Delsarte–Yudin bounds for 72 particles on the sphere S² with the exponential repulsion exp(−4r)

N = 72 classical particles lie on the unit sphere in ℝ³, and r is the chord between two. The energy E sums exp(−4r) over all 2556 pairs, and E₀ is its minimum.

Bounds are rounded outwards (lower ones down, upper ones up). Gaps come from the printed bounds.

Write exp(−4r) as f(t), with t = x·y = 1 − r²/2. The zonal polynomials of S² are P₁ = t, P₂ = (3t² − 1)/2, P₃ = (5t³ − 3t)/2, P₄ = (35t⁴ − 30t² + 3)/8, P₅ = (63t⁵ − 70t³ + 15t)/8, P₆ = (231t⁶ − 315t⁴ + 105t² − 5)/16, … By the addition theorem, each structure factor S_k = 1 + (1/36) Σ_pairs P_k(t) is a sum of squares. For h = Σ c_k P_k,
E = 2592 c₀ − 36 h(1) + Σ_pairs (f − h) + 36 Σ_(k≥1) c_k S_k,
so E₀ ≥ 2592 c₀ − 36 h(1) if h ≤ f and c₁, c₂, … ≥ 0.

Where should h touch f? The uniform moments are ⟨t^j⟩ = 0, 1/3, 0, 1/5, 0, 1/7, 0, 1/9, 0, … If S₁ to S_m vanished, a particle's 71 partners would have Σ t^j = 72⟨t^j⟩ − 1 = −1, 23, −1, 67/5, −1, 65/7, −1, 7, −1, … up to j = m. Rule m, the Gauss or Radau quadrature for these sums, puts w partners at each root t of a polynomial. As f's derivatives are nonnegative, its Hermite interpolant there is an h ≤ f. Each has c_k ≥ 0, and proves E₀ ≥ 36 Σ w f. The last column is the rule's own 1 + Σ w P_(m+1)(t), which no real configuration can make negative. The table skips some m, and its entries are calculated from the unrounded t and w.
m | polynomial | t (w) | f(t) | lower bound | S_(m+1)
1 | 71t + 1 | −0.014 (71) | 0.003358 | 8.5 | −34
2 | (t + 1)(35t − 11) | −1 (17.74), 11/35 (53.26) | 0.0003355, 0.009239 | 17.9 | −38
3 | 34t² + t − 11 | −0.584 (35.46), 0.554 (35.54) | 0.0008097, 0.02290 | 30.3 | −26
4 | (t + 1)(55t² − 20t − 11) | −1 (7.88), −0.301 (36.33), 0.665 (26.8) | 0.0003355, 0.001577, 0.03777 | 38.5 | −27
5 | 105t³ + 5t² − 61t − 1 | −0.778 (19.67), −0.016 (31.49), 0.747 (19.84) | 0.0005295, 0.003336, 0.05814 | 45.6 | −21
7 | 490t⁴ + 35t³ − 405t² − 15t + 39 | −0.864 (12.28), −0.352 (23.04), 0.315 (23.07), 0.830 (12.61) | 0.0004426, 0.001390, 0.009263, 0.09693 | 53.04 | −18
10 | (t + 1)(1617t⁵ − 525t⁴ − 1470t³ + 350t² + 245t − 25) | −1 (1.95), −0.808 (11.2), −0.407 (17.01), 0.094 (18.29), 0.564 (14.76), 0.882 (7.8) | 0.0003355, 0.0004970, 0.001218, 0.004594, 0.02385, 0.1431 | 56.820 | −14
13 | degree 7 | −0.952 (4.38), −0.757 (9.48), −0.440 (12.99), −0.056 (14.33), 0.334 (13.36), 0.668 (10.38), 0.899 (6.08) | 0.0003693, 0.0005541, 0.001126, 0.002991, 0.009895, 0.03841, 0.1653 | 57.5850 | −5.7
14 | (t + 1)(715t⁷ − 1001t⁵ + 385t³ − 35t) | −1 (1), −0.900 (5.96), …, 0.363 (12.47), 0.677 (9.88), 0.900 (5.96) | 0.0003355, 0.0004110, …, 0.01095, 0.04019, 0.1668 | 57.6152 | 0
The rule for m = 15 is the same. Rule 14 has S₁₆ = 17, S₁₇ = 0, S₁₈ = −5.0, S₁₉ = 0, S₂₀ = −0.050.

For an explicit h of degree 5, round the nodes to −0.8, −0.8, 0, 0, 0.7, 0.7 (doubled where h is tangent). Calculated unrounded and shown to 4 decimals, f's divided differences are
order 0: 0.0005, 0.0005, 0.0035, 0.0035, 0.0451, 0.0451
order 1: 0.0011, 0.0037, 0.0099, 0.0595, 0.233
order 2: 0.0033, 0.0077, 0.0708, 0.2479
order 3: 0.0054, 0.0421, 0.253
order 4: 0.0244, 0.1406
order 5: 0.0774
h = 0.0005 + 0.0011(t + 0.8) + 0.0033(t + 0.8)² + 0.0054(t + 0.8)²t + 0.0244(t + 0.8)²t² + 0.0774(t + 0.8)²t²(t − 0.7)
= 0.0035 + 0.0099t − 0.007t² + 0.0074t³ + 0.0941t⁴ + 0.0774t⁵
= 0.02 + 0.0475 P₁ + 0.0491 P₂ + 0.0374 P₃ + 0.0215 P₄ + 0.0098 P₅.
Here f − h = (t + 0.8)²t²(t − 0.7)² f⁽⁶⁾(ξ)/720 ≥ 0, h(1) = 0.1853 and E₀ ≥ 45.

Rule 14 violates S₁₈ ≥ 0. Linear programs go further, with h ≤ f proved in interval arithmetic.
degree | k > 14 held at S_k ≈ 0 | nearest shells t (w) with w ≥ 0.01, uncertified | lower bound | next S_k ≤ −0.002 (k ≤ 38) | seconds
18 | 18 | 0.37 (12.13), 0.679 (9.79), 0.9 (5.94) | 57.6184 | S₁₉ = −4.2 | 0.06
19 | 17, 18, 19 | 0.377 (11.66), 0.68 (9.7), 0.9 (5.93) | 57.6205 | S₂₀ = −6.6 | 0.06
20 | 17, 18, 19, 20 | 0.402 (9.65), 0.682 (9.49), 0.9 (5.91) | 57.6244 | S₂₁ = −6.4 | 0.06
21 | 17, 18, 19, 20, 21 | 0.449 (6.01), 0.686 (9.16), 0.9 (5.88) | 57.6283 | S₂₂ = −6.9 | 0.08
38 | 17, 18, 19, 20, 21, 22, 23, 24, 25, 26, 29, 30, 33, 34, 35, 36, 37, 38 | 0.624 (5.3), 0.714 (5.31), 0.901 (5.79) | 57.6394 | – | 0.2

The best of 1000 numerical descents has, numerically, the point group I, 2 kinds of site (60 + 12) and the Delaunay coordinations 5 (×12), 6 (×60), with t from −1 to 0.910. Its verified energy gives 57.6394 ≤ E₀ ≤ 57.6806. Random positions average 79.63, so the correlation energy (the amount that the upper bound saves) is 21.95. Relative to the correlation energy, the gap is 224% at degree 1, 181% at 2, 125% at 3, 87% at 4, 55% at 5, 21% at 7, 3.9% at 10, 0.44% at 13, 0.30% at 14, 0.28% at 18, 0.27% at 19, 0.26% at 20, 0.24% at 21 and 0.19% at 38.

Of the remaining gap of 0.0412, Σ (f − h) supplies 47.5% (all shares are uncertified, and from unrounded values). Here the trial's pairs are assigned to the relaxed optimum's nearest shell in t, for the first 7 of 17:
r | partners, relaxed | partners, trial | share of gap
0.445 | 5.79 | 5.83 | 44.2%
0.756 | 5.31 | 5 | 2.6%
0.867 | 5.30 | 5.83 | 0.4%
1.116 | 9.17 | 10 | 0.3%
1.245 | 4.55 | 4.17 | under 0.1%
1.415 | 7.75 | 5 | under 0.1%
1.468 | 3.53 | 6.67 | under 0.1%
The S_k supply 52.5%, with 10.9% from those that the next table leaves out. Forbidding P_k at degree 38 adds the last column to the relative gap. A 0 means zero within the solvers' tolerance.
k | c_k | relaxed S_k | trial S_k | share of gap | loss
1 | 0.0700 | 0 | 0 | 0% | 253%
2 | 0.0830 | 0 | 0 | 0% | 207%
10 | 0.00697 | 0 | 0.017 | 10.1% | 5.4%
12 | 0.00195 | 0 | 0.033 | 5.7% | 1.4%
13 | 0.000790 | 0 | 0 | 0% | 0.60%
14 | 0.000208 | 0 | 0 | 0% | 0.074%
15 | 0 | 4.5 | 7.0 | 0% | 0
16 | 0 | 8.9 | 4.9 | 0% | 0
17 | 8.65×10⁻⁵ | 0 | 0 | 0% | 0.030%
18 | 0.000180 | 0 | 1.1 | 17.3% | 0.057%
21 | 0.000221 | 0 | 0.44 | 8.5% | 0.041%

No slack term can exceed the gap, so a ground state has every r ≥ 0.23 (by interval bounds on the last f − h; the trial's least is 0.425) and S₁ ≤ 0.0412/(36c₁) ≤ 0.017, or |Σx| ≤ 1.2.